Adding strictly correlated electrons to 5 sites of a triangular lattice

A finite lattice model has any number of electrons, at most two per site. Along two unit vectors at 60°, the sites are A (0,0), B (1,0), C (2,0), D (0,1), E (1,1):

  A B C
   D E

The Coulomb pair energy 100/r is rounded to w = 100, 58, 50 at squared distances r² = 1, 3, 4. A pair on one site has w = 150. For 0 ≤ x ≤ 1 the mean occupations are ρ = A 0.1 + x, B 0.9, C 1.3, D x, E 0.7. A plan is a mixture of configurations (lists of occupied sites) with these means, and V(x) is the least mean repulsion of any plan.

The pair energies are
    A   B   C   D   E
A 150 100  50 100  58
B     150 100 100 100
C         150  58 100
D             150 100
E                 150

Lower bounds. For a potential u on the sites, let c be the least of repulsion minus summed u over the 243 configurations. Averaging over a plan gives V(x) ≥ c + Σ u_i ρ_i(x), a line of slope u_A + u_D. Each u below is optimal at the stated x, and a configuration that attains c is in brackets.
1. At x = 0, u = (200, 300, 308, 216, 258) has c = 550 − 1116 = −566 (ABCC) and Σuρ = 871 + 416x, so V ≥ 305 + 416x.
2. At x = 1, u = (350, 400, 358, 358, 358) has c = 816 − 1774 = −958 (AACCD) and Σuρ = 1111 + 708x, so V ≥ 153 + 708x.
3. Lines 1 and 2 cross at x ≈ 0.52, where u = (300, 400, 358, 350, 350) has c = 866 − 1766 = −900 (ABCCD) and Σuρ = 1100.4 + 650x, so V ≥ 200.4 + 650x.
4. Lines 1 and 3 cross at x ≈ 0.45, where u = (208, 308, 308, 258, 300) has c = 508 − 1124 = −616 (ABCE) and Σuρ = 908.4 + 466x, so V ≥ 292.4 + 466x.
5. Lines 2 and 3 cross at x ≈ 0.82, where u = (308, 400, 358, 358, 358) has c = 866 − 1782 = −916 (ABCCD) and Σuρ = 1106.8 + 666x, so V ≥ 190.8 + 666x.
6. Lines 1 and 4 cross at x ≈ 0.25, where u = (208, 308, 308, 224, 266) has c = 550 − 1132 = −582 (ABCC) and Σuρ = 884.6 + 432x, so V ≥ 302.6 + 432x.

Upper bounds. At both ends, and wherever the highest line changes, a plan attains it:
x = 0: 0.7 BCE + 0.2 BCC + 0.1 ACC costs 0.7·300 + 0.2·350 + 0.1·250 = 305.
Lines 1 and 6, x = 2.4/16 = 0.15: 0.7 BCE + 0.15 ABCC + 0.1 ACCD + 0.05 BCCD costs 0.7·300 + 0.15·550 + 0.1·466 + 0.05·566 = 367.4.
Lines 6 and 4, x = 10.2/34 = 0.3: 0.4 BCE + 0.3 ABCE + 0.2 BCCD + 0.1 ACCD costs 0.4·300 + 0.3·508 + 0.2·566 + 0.1·466 = 432.2.
Lines 4 and 3, x = 92/184 = 0.5: 0.5 ABCE + 0.2 BCCD + 0.2 BCDE + 0.1 ACCD costs 0.5·508 + 0.2·566 + 0.2·558 + 0.1·466 = 525.4.
Lines 3 and 5, x = 9.6/16 = 0.6: 0.4 ABCE + 0.3 BCDE + 0.2 ABCCD + 0.1 ACCD costs 0.4·508 + 0.3·558 + 0.2·866 + 0.1·466 = 590.4.
Lines 5 and 2, x = 37.8/42 = 0.9: 0.6 ABCDE + 0.2 ABCCD + 0.1 ABCE + 0.1 ACCD costs 0.6·866 + 0.2·866 + 0.1·508 + 0.1·466 = 790.2.
x = 1: 0.7 ABCDE + 0.2 ABCCD + 0.1 AACCD costs 0.7·866 + 0.2·866 + 0.1·816 = 861.
Mixing neighbouring plans attains it in between, so V is exact throughout. Its greatest sag below its end-to-end chord is 57.6, and relative to that the largest gap was 30% with 2 lines, 17% with 3, 6.0% with 4 and 2.8% with 5.

At a kink two potentials are optimal, so their difference stops a combination of counts n from fluctuating:
x | slope | in every optimal plan
0.15 | 416 → 432 | n(ABDE) = 2
0.3 | 432 → 466 | n(DE) = 1
0.5 | 466 → 650 | 46n(ABD) + 25n(CE) = 142
0.6 | 650 → 666 | n(ADE) = 2
0.9 | 666 → 708 | n(A) = 1
For any bias b between 466 and 650, V(x) − bx is least at x = 0.5. Of the slope's overall rise of 292, the kink where the total number is sharp carries 184 at x = 0.5 (four electrons).